Which of P, Q, G, T1 and T2 are needed: 8 electrons in 8 orbitals of the triplet [CH][GeH3] with its C–Ge bond stretched to 3.95 Å

The triplet CH₄Ge (SMILES [CH][GeH3]), with its C–Ge bond stretched from 1.85 to 3.95 Å. Its heavy atoms lie in the xy plane. Bond lengths in Å: C–H3 1.07; Ge–H5 1.49. We keep 8 electrons in 8 atom-centred combinations of ROHF/def2-SVP orbitals of the triplet, and freeze the other 34. They are 1 = sp(C→H3), 2 = s(H3), 3 = sp(C), 4 = sp(Ge→H5), 5 = s(H5), 6 = pz(C), 7 = sp(Ge), 8 = p(C).

H = Σ h_pq E_pq + ½ Σ (pq|rs)(E_pq E_rs − δ_qr E_ps), where E_pq = a_p†a_q + b_p†b_q, and a and b annihilate up and down electrons. Our bounds are for this finite model, defined by these rounded integrals, with h_pq = h_qp, (pq|rs) = (qp|rs) = (rs|pq) and all others zero. Repulsion integrals under 2 were replaced by their mean field. All energies are in millihartree.
h11 = −3015, h22 = −2267, h33 = −2893, h44 = −1636, h55 = −1718, h66 = −2718, h77 = −1660, h88 = −2773, h12 = −422, h13 = −128, h14 = 1, h17 = −5, h18 = 6, h23 = −117, h24 = −1, h25 = 1, h27 = −12, h28 = 2, h34 = 2, h35 = −2, h37 = −16, h38 = 24, h45 = −312, h47 = −116, h48 = −4, h57 = 21, h58 = 4, h78 = −4
(11|11) = 819, (11|22) = 510, (11|33) = 525, (11|44) = 123, (11|55) = 108, (11|66) = 593, (11|77) = 150, (11|88) = 611, (22|22) = 802, (22|33) = 319, (22|44) = 103, (22|55) = 92, (22|66) = 379, (22|77) = 122, (22|88) = 379, (33|33) = 624, (33|44) = 142, (33|55) = 123, (33|66) = 528, (33|77) = 175, (33|88) = 550, (44|44) = 451, (44|55) = 385, (44|66) = 128, (44|77) = 338, (44|88) = 129, (55|55) = 776, (55|66) = 112, (55|77) = 253, (55|88) = 113, (66|66) = 570, (66|77) = 155, (66|88) = 529, (77|77) = 400, (77|88) = 159, (88|88) = 610
(12|12) = 17, (13|13) = 34, (16|16) = 64, (18|18) = 65, (23|23) = 15, (26|26) = 6, (28|28) = 4, (36|36) = 87, (38|38) = 92, (45|45) = 14, (47|47) = 32, (57|57) = 5, (68|68) = 30
(11|12) = 15, (11|13) = 43, (11|17) = 9, (11|23) = −2, (11|45) = −2, (11|47) = 6, (11|57) = 3, (11|78) = 7, (22|12) = 34, (22|13) = 33, (22|17) = 5, (22|23) = −60, (22|27) = −3, (22|45) = −2, (22|47) = 3, (22|57) = 3, (22|78) = 3, (33|12) = −24, (33|13) = −36, (33|17) = 3, (33|23) = 41, (33|45) = −2, (33|47) = 9, (33|57) = 4, (33|78) = 3, (44|12) = −2, (44|13) = −7, (44|18) = −2, (44|23) = 6, (44|37) = −5, (44|38) = −7, (44|45) = 23, (44|47) = 16, (44|57) = −7, (55|12) = −2, (55|13) = −6, (55|23) = 5, (55|37) = −3, (55|38) = −3, (55|45) = 20, (55|47) = 4, (55|57) = −26, (66|12) = −5, (66|13) = 21, (66|17) = 5, (66|23) = 13, (66|45) = −2, (66|47) = 6, (66|57) = 3, (66|78) = 4, (77|12) = −4, (77|13) = −10, (77|18) = −3, (77|23) = 9, (77|28) = −2, (77|37) = −3, (77|38) = −13, (77|45) = −4, (77|47) = 20, (77|57) = 8, (88|12) = −7, (88|13) = 20, (88|17) = 5, (88|23) = 15, (88|45) = −2, (88|47) = 6, (88|57) = 4, (88|78) = 5
(12|13) = 8, (12|23) = −7, (13|23) = −15, (13|47) = −2, (16|26) = 5, (16|36) = 42, (17|18) = 2, (17|38) = 2, (18|28) = 3, (18|38) = 43, (26|36) = 6, (28|38) = 5, (45|57) = −4, (47|57) = −2

We want the energy E of the lowest triplet to within 4. In which order should the standard conditions be added, and which make others redundant? The variational 2-RDM (two-electron reduced density matrix) lower bound, or bootstrap, is a semidefinite program. Its unknowns are the one- and two-body moments (expectation values), and it minimizes ⟨H⟩ under conditions that the true state meets. The moments that it finds, the minimizer, need not be those of any state. They can be taken real, and averaged over spin rotations and the changes of orbitals' signs that leave H unchanged. For an open shell, averaging over rotations makes the program smaller but the bound weaker. They obey the sum rules ⟨N⟩ = 8, ⟨E_pq N⟩ = 8⟨E_pq⟩ and ⟨S²⟩ = 2. The usual conditions are ⟨O†O⟩ ≥ 0 for every O that removes two electrons (the P condition), adds two (Q) or moves one (G), and each splits into a singlet and a triplet block by the spin of O. We start with Q alone. We leave aside doublet T2, which is by far the largest block. At each step we try several further conditions, and keep the cheapest that meets the target, or else the cheapest that gains at least nine tenths as much as the best.

For orbital 1, say, α1 = a1†a1, β1 = b1†b1, α1′ = 1 − α1, n1 = E11, m1 = 2 − n1, q1 = n1 − 1, S1 is its spin, and z1, s1 and d1 project on zero, single and double occupation. A configuration lists the number of electrons in each orbital. The upper bound comes from a trial state, here the lowest triplet eigenvector, at −12459.928. Its main configurations, with their weights rounded down, are 11211110 29.7%, 20211110 13.2%, 11202110 12.6%, 11220110 8.2%, 02211110 8.2%, 20202110 5.6%. Numbers are computed in floating point unless they are called proved. Proved bounds are rounded outwards. Unproved energies and gains can be off by 1 in their last digit, as we round them so that they add up. Working uses the printed numbers, an expectation value given without working uses the unrounded moments, and a 0 may be a small number rounded.

Step 1. Q alone gives −18108.950, which leaves a gap of 5649.022. We show a few of the moments, rounded, in units of 10⁻³. We mostly pick ones that differ a lot from the trial state's, or that a test below depends on.
moment | meaning | trial state | minimizer
q5 | excess electrons in s(H5) | 91 | −1133
q1q4 | excess electrons in sp(C→H3) times excess electrons in sp(Ge→H5) | −8 | 5580
q1q5 | excess electrons in sp(C→H3) times excess electrons in s(H5) | 9 | 6809
q4q5 | excess electrons in sp(Ge→H5) times excess electrons in s(H5) | −406 | −2987
E21 | an electron from sp(C→H3) to s(H3) | 971 | 1790
E54 | an electron from sp(Ge→H5) to s(H5) | 971 | 1988
E21E54 | electrons from sp(C→H3) to s(H3) and from sp(Ge→H5) to s(H5) | 942 | 6178
Against the trial state, the minimizer changes the terms of H that move no electrons by −4444.06. Among the others, it saves most on moving an electron from sp(C→H3) to s(H3) (−708.34), then an electron from sp(Ge→H5) to s(H5) (−528.23).

To find the numbered tests, we scan thousands of simple inequalities at the minimizer, and pick a few that it breaks, favouring short ones with a large estimated gain.

(1) This tests a diagonal element of P on sp(Ge→H5) and s(H5), with u = a4a5.
⟨u†u⟩ = ⟨α4α5⟩ = ⟨¼ + ¼ q4 + ¼ q5 + ¼ q4q5 + ⅓ S4·S5⟩ = 250 + ¼(−854) + ¼(−1133) + ¼(−2987) + ⅓(0) = −993.5, which is impossible. The trial state gives 7.

(2) This tests the amplitude for moving two electrons from sp(C→H3) and sp(Ge→H5) to s(H3) and s(H5) with the G operators u = b4†a2 and v = b5†a1.
⟨u†u⟩ = ⟨α2β4′⟩ = ⟨¼ + ¼ q2 − ¼ q4 − ¼ q2q4 + ⅓ S2·S4⟩ = 250 + ¼(−109) − ¼(−854) − ¼(1687) + ⅓(−261) = −72.5, which is already impossible
⟨v†v⟩ = ⟨α1β5′⟩ = ⟨¼ + ¼ q1 − ¼ q5 − ¼ q1q5 + ⅓ S1·S5⟩ = 250 + ¼(−1889) − ¼(−1133) − ¼(6809) + ⅓(−774) ≈ −1899, which is already impossible
⟨u†v⟩ = ⟨−a2†b5†b4a1⟩ = ⟨−⅓ E21E54 − ⅙ E51E24⟩ = −⅓(6178) − ⅙(−2206) ≈ −1692
For O = u + v, ⟨O†O⟩ = −72.5 + (−1899) + 2(−1692) = −5355.5, which is impossible. The trial state gives 20.3.

Erdahl's T1 condition is ⟨O†O + OO†⟩ ≥ 0 for any sum O of products of three annihilators. The three-body terms cancel. T2 is like T1, but for products of a creator followed by two annihilators. Doublet or quartet limits O to that spin.
A condition's cost is its number of Lagrange multipliers: one for an equation or inequality, and r(r + 1)/2 for each spin block with r rows, which makes 6304 for P, Q and G. Its least eigenvalue is that of its matrix at the current minimizer, in the moments' units, with a row for each distinct product of operators. Its gain is the rise in the bound when we add it and solve again.
condition | cost | least eigenvalue | gain
singlet P | 666 | −3000 | 3852.793
triplet P | 406 | −1000 | 3731.305
singlet G | 2080 | −11999 | 5391.058
triplet G | 2080 | −5666 | 3763.626
doublet T1 | 14196 | −3000 | 4990.593
quartet T1 | 1596 | −1000 | 3260.987
quartet T2 | 25200 | −5666 | 4591.598
We keep singlet G, and the gap falls to 257.964.

Step 2.
moment | meaning | trial state | minimizer
n8 | electrons in p(C) | 130 | 999
q1 | excess electrons in sp(C→H3) | 93 | −287
S1·S2 | spin correlation of sp(C→H3) and s(H3) | −429 | −901
S2·S8 | spin correlation of s(H3) and p(C) | −2 | −157
E21 | an electron from sp(C→H3) to s(H3) | 971 | 1202

(3) This tests the amplitude for moving an electron from sp(C→H3) to s(H3) with the T2 operators u = α1a2 and v = α2a1, writing (u,v) for ⟨u†v + vu†⟩.
(u,u) = ⟨α1α2 + α1α2′⟩ = ⟨½ + ½ q1⟩ = 500 + ½(−287) = 356.5
(v,v) = ⟨α1α2 + α1′α2⟩ = ⟨½ + ½ q2⟩ = 500 + ½(−293) = 353.5
(u,v) = ⟨−a2†a1⟩ = ⟨−½ E21⟩ = −½(1202) = −601
For O = u + v, (O,O) = 356.5 + 353.5 + 2(−601) = −492, which is impossible. The trial state gives 25.7.

(4) The spin of s(H3) can't pair fully with sp(C→H3) and p(C) at once. They have spin j ≤ 1, and its product with a spin ½ is at least −(j + 1)/2. So S2·(S1 + S8) ≥ −s2.
⟨s2 + S1·S2 + S2·S8⟩ = 488 + (−901) + (−157) = −570, which is impossible. The trial state gives 149.

condition | cost | least eigenvalue | gain
singlet P | 666 | −266 | 101.417
triplet P | 406 | −280 | 190.261
triplet G | 2080 | −788 | 213.755
doublet T1 | 14196 | −289 | 204.984
quartet T1 | 1596 | −279 | 197.194
quartet T2 | 25200 | −924 | 214.668
We keep quartet T1, and the gap falls to 60.770.

Step 3.
moment | meaning | trial state | minimizer
d8 | p(C) doubly occupied | 26 | −100
m3 | holes in sp(C) | 124 | 94
n8 | electrons in p(C) | 130 | 562
q6 | excess electrons in pz(C) | 0 | −439
E63² | a pair from sp(C) to pz(C) | 0 | −180

(5) This tests a diagonal element of T1 on sp(C) and p(C), with u = a3a8b8.
(u,u) = ⟨α3α8β8 + α3′α8′β8′⟩ = ⟨½ m3 + d8 − ½ m3n8⟩ = ½(94) + (−100) − ½(140) = −123, which is impossible. The trial state gives 5.3.

(6) This tests a diagonal element of P on p(C), with u = a8b8.
⟨u†u⟩ = ⟨α8β8⟩ = ⟨d8⟩ = −100, which is impossible. The trial state gives 26.3.

condition | cost | least eigenvalue | gain
singlet P | 666 | −130 | 28.837
triplet P | 406 | −5.6 | 0.942
triplet G | 2080 | −48 | 16.996
doublet T1 | 14196 | −150 | 39.284
quartet T2 | 25200 | −60 | 17.474
The last addition has cut the gain of triplet P from 190.261 to 0.942. We keep doublet T1, and the gap falls to 21.486.

Step 4.
moment | meaning | trial state | minimizer
n8 | electrons in p(C) | 130 | 473
q1 | excess electrons in sp(C→H3) | 93 | 60
s6 | pz(C) singly occupied | 1000 | 760
E13 | an electron from sp(C) to sp(C→H3) | 21 | 61
E21² | a pair from sp(C→H3) to s(H3) | 402 | 344
Against the trial state, the minimizer changes the terms of H that move no electrons by −9.43. Among the others, it saves most on moving an electron from sp(C) to sp(C→H3) (−14.00), then a pair from sp(C) to pz(C) (−9.23), then an electron from sp(C) to s(H3) (−4.62).

(7) This tests the amplitude for moving an electron from sp(C→H3) to s(H3) with the P operators u = a1b2, v = a2b2 and w = a1b1.
⟨u†u⟩ = ⟨α1β2⟩ = ⟨¼ + ¼ q1 + ¼ q2 + ¼ q1q2 − ⅓ S1·S2⟩ = 250 + ¼(60) + ¼(−112) + ¼(−371) − ⅓(−436) ≈ 290
⟨v†v⟩ = ⟨α2β2⟩ = ⟨½ + ½ q2 − ½ s2⟩ = 500 + ½(−112) − ½(605) = 141.5
⟨w†w⟩ = ⟨α1β1⟩ = ⟨½ + ½ q1 − ½ s1⟩ = 500 + ½(60) − ½(591) = 234.5
⟨u†v⟩ = ⟨a2†a1β2⟩ = ⟨½ E21n2⟩ = ½(416) = 208
⟨u†w⟩ = ⟨b2†b1α1⟩ = ⟨½ E21 − ½ E21m1⟩ = ½(953) − ½(426) = 263.5
⟨v†w⟩ = ⟨a2†b2†b1a1⟩ = ⟨½ E21²⟩ = ½(344) = 172
For O = 4u − 3v − 2w, ⟨O†O⟩ = 16(290) + 9(141.5) + 4(234.5) − 24(208) − 16(263.5) + 12(172) = −292.5, which is impossible. The trial state gives 48.

(8) This tests the amplitude for moving an electron from sp(C→H3) to s(H3) with the G operators u = b1†a1, v = b1†a2 and w = b2†a1.
⟨u†u⟩ = ⟨α1β1′⟩ = ⟨½ s1⟩ = ½(591) = 295.5
⟨v†v⟩ = ⟨β1′α2⟩ = ⟨¼ − ¼ q1 + ¼ q2 − ¼ q1q2 + ⅓ S1·S2⟩ = 250 − ¼(60) + ¼(−112) − ¼(−371) + ⅓(−436) ≈ 154
⟨w†w⟩ = ⟨α1β2′⟩ = ⟨¼ + ¼ q1 − ¼ q2 − ¼ q1q2 + ⅓ S1·S2⟩ = 250 + ¼(60) − ¼(−112) − ¼(−371) + ⅓(−436) ≈ 240
⟨u†v⟩ = ⟨a2†a1 − a2†a1β1⟩ = ⟨½ E21m1⟩ = ½(426) = 213
⟨u†w⟩ = ⟨−b2†b1α1⟩ = ⟨−½ E21 + ½ E21m1⟩ = −½(953) + ½(426) = −263.5
⟨v†w⟩ = ⟨−a2†b2†b1a1⟩ = ⟨−½ E21²⟩ = −½(344) = −172
For O = 4u − 3v + 2w, ⟨O†O⟩ = 16(295.5) + 9(154) + 4(240) − 24(213) + 16(−263.5) − 12(−172) = −190, which is impossible. The trial state gives 47.

condition | cost | least eigenvalue | gain
singlet P | 666 | −20 | 6.466
triplet P | 406 | −4.6 | 1.364
triplet G | 2080 | −22 | 11.476
quartet T2 | 25200 | −25 | 8.747
The last addition has raised the gain of triplet P from 0.942 to 1.364. We keep triplet G, and the gap falls to 10.010.

Step 5. The unit is now 10⁻⁴.
moment | meaning | trial state | minimizer
n8 | electrons in p(C) | 1305 | 3332
q1 | excess electrons in sp(C→H3) | 934 | 726
q2 | excess electrons in s(H3) | −997 | −1098
s6 | pz(C) singly occupied | 10000 | 8939
E13 | an electron from sp(C) to sp(C→H3) | 209 | 502

(9) This tests a diagonal element of P on sp(C→H3) and s(H3), with u = a1a2.
⟨u†u⟩ = ⟨α1α2⟩ = ⟨¼ + ¼ q1 + ¼ q2 + ¼ q1q2 + ⅓ S1·S2⟩ = 2500 + ¼(726) + ¼(−1098) + ¼(−3931) + ⅓(−4338) = −21.75, which is impossible. The trial state gives 22.5.

(10) This tests the amplitude for moving an electron from sp(C) to sp(C→H3) with the T2 operators u = b3†a1a2, v = b3†a2a3 and w = b3†a1a3.
(u,u) = ⟨α1α2β3′ + α1′α2′β3⟩ = ⟨¼ − ¼ q1 − ¼ q2 + ¼ q1q2 + ¼ q1m3 + ¼ q2m3 + ⅓ S1·S2 + ⅓ S1·S3 + ⅓ S2·S3⟩ = 115
(v,v) = ⟨α2α3β3′ + α2′α3′β3⟩ = ⟨½ m3 − z3 + ⅔ S2·S3⟩ = 742
(w,w) = ⟨α1α3β3′ + α1′α3′β3⟩ = ⟨½ m3 − z3 + ⅔ S1·S3⟩ = 780
(u,v) = ⟨a1†a3 − a1†a3α2 − a1†a3β3′⟩ = ⟨⅓ E13 − ½ E13m3 − ⅙ E13q2 + ⅙ E23E12⟩ = 283
(u,w) = ⟨−a2†a3 + a2†a3α1 + a2†a3β3′⟩ = ⟨−⅓ E23 + ½ E23m3 + ⅙ E23q1 − ⅙ E13E21⟩ = −153
(v,w) = ⟨−a2†a1α3′ + a2†a1β3′⟩ = ⟨⅙ E21m3 − ⅓ E23E31⟩ = −10
For O = 6u − 2v + w, (O,O) = 36(115) + 4(742) + 780 − 24(283) + 12(−153) − 4(−10) = −700, which is impossible. The trial state gives 1166.

condition | cost | least eigenvalue | gain
singlet P | 666 | −55 | 1.489
triplet P | 406 | −38 | 0.734
quartet T2 | 25200 | −84 | 3.181
We keep quartet T2, and the gap falls to 6.829.

We stop here, at our limit of five steps.

The bound falls short of the target.

T2′ extends T2 by letting each of its two squares add its own single annihilators, on any of the same orbitals, to O.
We are left with singlet Q, triplet Q, singlet G, quartet T1, doublet T1, triplet G and quartet T2, which cost 46224 and leave 6.829. For comparison, P, Q and G leave 20.270, and all nine blocks leave 5.015. Adding all of T2′ to those, at a cost of 164856, would leave 0.825.

For the member of the multiplet with Sz = S, which S₊ annihilates, instead of the average over rotations, P, Q and G alone would cost 18200 and leave an energy gap of 8.201.

For the conditions that we kept, the Lagrange multipliers write H as a constant plus terms with nonnegative expectation values (a sum-of-squares certificate, too long to print). Rounding them and the trial state, checking in exact arithmetic and rounding the result outwards proves −12466.758 ≤ E ≤ −12459.927.
Evaluating the certificate in the trial state shows where the remaining gap is, rounded so as to add up: 1.463 in singlet Q, 1.404 in singlet G, 0.036 in quartet T1, 2.442 in doublet T1, 0.421 in triplet G and 1.063 in quartet T2. The other condition has under 0.001.